A local energy with a node for a hindered plane rotor

(a) A plane rotor has H = −d²/dθ² + V with V = −(1/4) cos θ, on 2π-periodic functions and in units of its rotational constant. E₀ < E₁ < … are its levels among states even in θ. Bound the excited level E₁.
(b) As in (a), with V = −4 cos θ.

Bounds are rounded outwards (lower ones down, upper ones up). Gaps and percentages come from the rounded numbers as printed.

(a) With c = cos θ ∈ [−1, 1], V = −c/4.

Let ξ = P exp(−∫W dθ) have one node in 0 < θ < π. States that vanish at ξ's node form a subspace of codimension one, on which Barta's argument works on each side, so E₁ ≥ inf U with U = Hξ/ξ = V + W′ − W² + (2WP′ − P″)/P. W is chosen to cancel the pole, and primes mean d/dθ.

Take P = c − 1/6 and W = (3/35) sin θ. Then
  2WP′ − P″ = 6c²/35 + c − 6/35 = (6c/35 + 36/35)(c − 1/6)
  V + W′ − W² = 9c²/1225 − 23c/140 − 9/1225
  U = 9c²/1225 + c/140 + 1251/1225
  U − 2497/2450 = 9c²/1225 + c/140 + 1/490 = (9/1225)(c + 35/72)² + 43/141120 ≥ 0
so E₁ ≥ 2497/2450 > 1.0191.

Upper bound. The eigenvalues of H on any two-dimensional subspace, its Ritz values, lie above E₀ and E₁ in turn. Take φ = 1 and the orthogonal χ = c. Matrix elements are taken as (g, Hh) = ∫(g′h′ + Vgh). Averaging over the normalized measure, ⟨cⁿ⁺²⟩/⟨cⁿ⟩ = (n + 1)/(n + 2) and odd moments vanish, so ⟨c²⟩ = 1/2. Then
  (φ, Hφ) = ⟨−c/4⟩ = 0
  (φ, Hχ) = ⟨−c²/4⟩ = −1/8
  (χ, Hχ) = ⟨−c³/4 − c² + 1⟩ = −1/2 + 1 = 1/2
  ‖χ‖² = ⟨c²⟩ = 1/2
The Ritz values solve E(E − 1) = 1/32, so E₀ ≤ 1/2 − √((1/2)² + 1/32) = 1/2 − 3√2/8 < −0.0303 and E₁ ≤ 1/2 + √((1/2)² + 1/32) = 1/2 + 3√2/8 < 1.0304.

So 1.0191 ≤ E₁ ≤ 1.0304, a gap of 1.1% of the spacing E₁ − E₀ (1.06). Numerically (uncertified) E₁ ≈ 1.02523. On the same scale the lower bound misses it by 0.58%, and the upper by 0.49%.

(b) With c = cos θ ∈ [−1, 1], V = −4c.

Take P = c − 4/5 and W = (10/9) sin θ. Then
  2WP′ − P″ = 20c²/9 + c − 20/9 = (20c/9 + 25/9)(c − 4/5)
  V + W′ − W² = 100c²/81 − 26c/9 − 100/81
  U = 100c²/81 − 2c/3 + 125/81
  U − 116/81 = 100c²/81 − 2c/3 + 1/9 = (c − 1/3)² + 19c²/81 ≥ 0
so E₁ ≥ 116/81 > 1.43.

Upper bound. Take φ = 1 and the orthogonal χ = c. Averaging over the normalized measure, ⟨cⁿ⁺²⟩/⟨cⁿ⟩ = (n + 1)/(n + 2) and odd moments vanish, so ⟨c²⟩ = 1/2. Then
  (φ, Hφ) = ⟨−4c⟩ = 0
  (φ, Hχ) = ⟨−4c²⟩ = −2
  (χ, Hχ) = ⟨−4c³ − c² + 1⟩ = −1/2 + 1 = 1/2
  ‖χ‖² = ⟨c²⟩ = 1/2
The Ritz values solve E(E − 1) = 8, so E₀ ≤ 1/2 − √((1/2)² + 8) = 1/2 − √33/2 < −2.37 and E₁ ≤ 1/2 + √((1/2)² + 8) = 1/2 + √33/2 < 3.38.

So 1.43 ≤ E₁ ≤ 3.38, a gap of 42% of the spacing E₁ − E₀ (4.68). Numerically (uncertified) E₁ ≈ 2.029. On the same scale the lower bound misses it by 13%, and the upper by 29%.